Weighted clusters for the spin-1/2 XXZ model on the pendant-spin trellis lattice, J = (1, 1, 1, 1), Δ = −0.5

Spins 1/2 sit on the infinite trellis lattice with one extra site hanging from every site. Its 2D cell has four sites (A1, A2, B1, B2), and A1(1,0) is A1 shifted by (1,0) cells. Each cell's seven bonds form four symmetry classes:
class 1, J₁ = 1: A1–A1(1,0), A2–A2(1,0) (making chains)
class 2, J₂ = 1: A1–A2, A1–A2(1,0) (making chains)
class 3, J₃ = 1: A1–A2(0,1) (making dimers)
class 4, J₄ = 1: A1–B2, A2–B1 (to the pendant sites, making dimers)
H = Σ J (SˣᵢSˣⱼ + SʸᵢSʸⱼ + Δ SᶻᵢSᶻⱼ) counts each bond once, with Δ = −0.5 and ħ = 1. Bound the ground-state energy per site, e.

Bounds are rounded outwards (lower ones down, upper ones up). Unless stated otherwise, gaps and percentages come from the printed numbers.

Let t₁, t₂, t₃, t₄ be the means of ⟨SˣSˣ + SʸSʸ⟩ over each class and z₁, z₂, z₃, z₄ those of ⟨SᶻSᶻ⟩ over each class. Then e = 0.5 t₁ + 0.5 t₂ + 0.25 t₃ + 0.5 t₄ − 0.25 z₁ − 0.25 z₂ − 0.125 z₃ − 0.25 z₄. One bond splits by its total Sᶻ, with levels −0.375, 0.625, −0.125. Term by term, e ≥ −(7/4) × 0.375 > −0.6563.

Any state bounds e from above. These repeat a unit along the given cell vectors, perhaps with commuting or disjoint gates on top, so that interval arithmetic can evaluate them on the infinite lattice.
optimized unit | repeated by | e ≤
20 unentangled spins | (3,−1) (2,1) | −0.3272
20 spins with 35 commuting gates exp(−iθSᶻSᶻ), one a bond, in local axes | (3,−1) (2,1) | −0.3343
one 16-site and four 1-site clusters | (3,−1) (2,1) | −0.3317
one 16-site and four 1-site clusters joined by five 4-site gates | (3,−1) (2,1) | −0.3360

For Anderson's cluster bound, spread one cell's total couplings, 2 for t₁, 2 for t₂, 1 for t₃, 2 for t₄, −1 for z₁, −1 for z₂, −0.5 for z₃ and −1 for z₄, over the matching terms in a cluster, to make an operator W. Averaged over its symmetry copies, ⟨W⟩ = 4e in the ground state, so e ≥ λ/4 for its lowest eigenvalue λ. The weights can be tuned, and other terms added with weights that cancel over equivalent places, since neither changes that average. These are five of 38 clusters tried with tuned weights, each the best trade-off of bound and simplicity in its size range, except IV, picked as a weaker contrast:
I, A1 with its six neighbours: A1, A2(0,1), B2, A2, A2(1,0), A1(1,0), A1(−1,0)
II, A1 with its six neighbours and two further sites: A1, A2(0,1), B2, A2, A2(1,0), A1(1,0), A1(−1,0), B2(1,0), B2(−1,0)
III, A1 with its six neighbours and four further sites: A1, A2(0,1), B2, A2, A2(1,0), A1(1,0), A1(−1,0), A2(1,1), A2(−1,1), B2(1,0), B2(−1,0)
IV, a square with six of its 14 neighbours and two further sites: A1, A1(1,0), A2(1,1), A2(0,1), A1(0,1), A2(1,0), B1(1,0), B2(0,1), A2, A1(1,1), A1(−1,1), A2(2,0)
V, A1 with its six neighbours and seven further sites: A1, A2(0,1), B2, B1(0,1), A2, A2(1,0), A1(1,0), A1(−1,0), A2(1,1), A2(−1,1), A1(0,1), A1(−1,1), B2(1,0), B2(−1,0)

The table has certified lower bounds on e, with the number of free weights in brackets. The gap is from a row's best bound to the best trial state's energy, relative to that energy's magnitude, 0.3360.
cluster | sites | bonds by class | equal weights | tuned weights | added pair terms | added four-site terms | gap | seconds
I | 7 | 3+4+1+1 | −0.3797 | −0.3599 (4) | none free | −0.3596 (6) | 7.0% | 0.3
II | 9 | 3+4+1+3 | −0.3807 | −0.3544 (6) | −0.3534 (10) | not run | 5.2% | 0.5
III | 11 | 5+4+3+3 | −0.3730 | −0.3508 (10) | −0.3494 (24) | not run | 4.0% | 2
IV | 12 | 6+8+2+2 | −0.3864 | −0.3780 (4) | −0.3778 (8) | not run | 12% | 1
V | 14 | 6+8+3+4 | −0.3691 | −0.3483 (18) | −0.3468 (52) | not run | 3.2% | 26
On V, tuned weights close 63% of the gap from −0.3691 and added pair terms 4.5%. The 11 sites of III beat the 12 of IV by 0.0284.

Number the sites of III from 1 to 11. Each row's terms share its weight evenly.
for | terms | equal weight | mean in a ground state of that W | tuned weight
t₁ | 1–6, 1–7 | 0.8 | −0.182 | 2.055
t₁ | 2–8, 2–9 | 0.8 | −0.305 | −0.103
t₁ | 4–5 | 0.4 | −0.421 | 0.048
t₂ | 1–4, 1–5 | 1 | −0.005 | 1.077
t₂ | 4–7, 5–6 | 1 | −0.150 | 0.923
t₃ | 1–2 | 1/3 | −0.250 | 0.433
t₃ | 6–8, 7–9 | 2/3 | −0.229 | 0.567
t₄ | 1–3 | 2/3 | −0.368 | 0.921
t₄ | 6–10, 7–11 | 4/3 | −0.381 | 1.079
z₁ | 1–6, 1–7 | −0.4 | −0.014 | −1.097
z₁ | 2–8, 2–9 | −0.4 | −0.067 | 0.091
z₁ | 4–5 | −0.2 | −0.174 | 0.006
z₂ | 1–4, 1–5 | −0.5 | 0.003 | −0.646
z₂ | 4–7, 5–6 | −0.5 | −0.013 | −0.354
z₃ | 1–2 | −1/6 | −0.026 | −0.167
z₃ | 6–8, 7–9 | −1/3 | −0.025 | −0.333
z₄ | 1–3 | −1/3 | −0.118 | −0.375
z₄ | 6–10, 7–11 | −2/3 | −0.132 | −0.625
Equal weights let t₁ be −0.421 on 4–5 but −0.182 on the equivalent 1–6. Tuning gives these two terms the weights 0.048 and 1.0, and both means become −0.249 in a mixture of the tuned W's lowest states. For total Sᶻ = 1/2, 3/2, 5/2, 7/2, 9/2, W's lowest levels are −1.4032, −1.4028, −1.3754, −1.2946, −1.1544, and no other sector goes below the least of them. With these rounded weights, interval Cholesky factorization proves W ≥ −1.4032, so e ≥ −0.3508.

That optimum still tells apart operators that the lattice makes equivalent. Added terms equalize the sets (a), (b) and (c) in turn, each the best of up to four tried, using three of the 14 further free weights.
set | added terms | mean just before its turn | weight
(a) | SˣSˣ + SʸSʸ on 1–8, 1–9 | 0.226 | −0.238
(a) | SˣSˣ + SʸSʸ on 2–6, 2–7 | 0.244 | 0.238
(b) | Sᶻ₁Sᶻ₁₀, Sᶻ₁Sᶻ₁₁ | −0.013 | 0.21
(b) | Sᶻ₃Sᶻ₆, Sᶻ₃Sᶻ₇ | −0.025 | −0.21
(c) | SˣSˣ + SʸSʸ on 2–4, 2–5 | 0.053 | 0.063
(c) | SˣSˣ + SʸSʸ on 4–9, 5–8 | 0.036 | −0.063
The 18 earlier weights are now 2.048, −0.141, 0.093, 1.176, 0.824, 0.629, 0.371, 1.163, 0.837, −1.066, 0.106, −0.04, −0.682, −0.318, −0.24, −0.26, −0.458, −0.542. With this rounding, W ≥ −1.3996, so e ≥ −0.3499, a gain of 0.0009. With unrounded weights, the three steps bring 52%, 35% and 14% of the gain (101% in all, owing to rounding). The table's −0.3494 comes from a separate certificate, with all 24 free weights tuned to seven decimals.

The best lower bound is the table's entry for V with added pair terms, whose certificate isn't printed. So −0.3468 ≤ e ≤ −0.3360, which is 0.0088 to 0.0196 below the unentangled state's −0.3272. Diagonalizing 16 sites with periods (3,−1) (1,1) gives an uncertified −0.3338, which the upper bound rules out for the infinite lattice.
uncertified mean | optimum of cluster V | best trial state | difference × coefficient in e
t₁ | −0.2457 | −0.2023 | 0.0217
t₂ | −0.0482 | −0.0724 | −0.0121
t₃ | −0.2727 | −0.2669 | 0.0015
t₄ | −0.3132 | −0.2951 | 0.0091
z₁ | −0.0256 | −0.0095 | −0.0040
z₂ | 0.0061 | 0.0041 | 0.0005
z₃ | −0.0324 | −0.0226 | −0.0012
z₄ | −0.0643 | −0.0459 | −0.0046
The last column adds up to 0.0109, which differs from cluster V's gap of 0.0108 owing to rounding.

Retuning cluster III, without added terms, at other values of Δ gives these bounds, beside some of its uncertified means:
Δ | e ≥ | z₁ | z₂ | z₃ | z₄
−1.1 | −0.4813 | 0.25 | 0.25 | 0.25 | 0.25
−0.9 | −0.3938 | 0.25 | 0.25 | 0.25 | 0.25
−0.7 | −0.3426 | −0.01 | 0.05 | −0.02 | −0.04
−0.3 | −0.3640 | −0.04 | −0.003 | −0.04 | −0.09
−0.1 | −0.3800 | −0.04 | −0.01 | −0.04 | −0.10
0.3 | −0.4187 | −0.05 | −0.02 | −0.04 | −0.13
Used as a trial state at another Δ, the original ground state has energy e + (0.5 z₁ + 0.5 z₂ + 0.25 z₃ + 0.5 z₄)(Δ + 0.5), which can't be below that row's bound. Since e ≤ −0.3360, Δ = 0.3 gives 0.5 z₁ + 0.5 z₂ + 0.25 z₃ + 0.5 z₄ ≥ (−0.4187 + 0.3360)/0.8 ≥ −0.104 and Δ = −0.7 gives 0.5 z₁ + 0.5 z₂ + 0.25 z₃ + 0.5 z₄ ≤ (−0.3426 + 0.3360)/(−0.2) ≤ 0.033.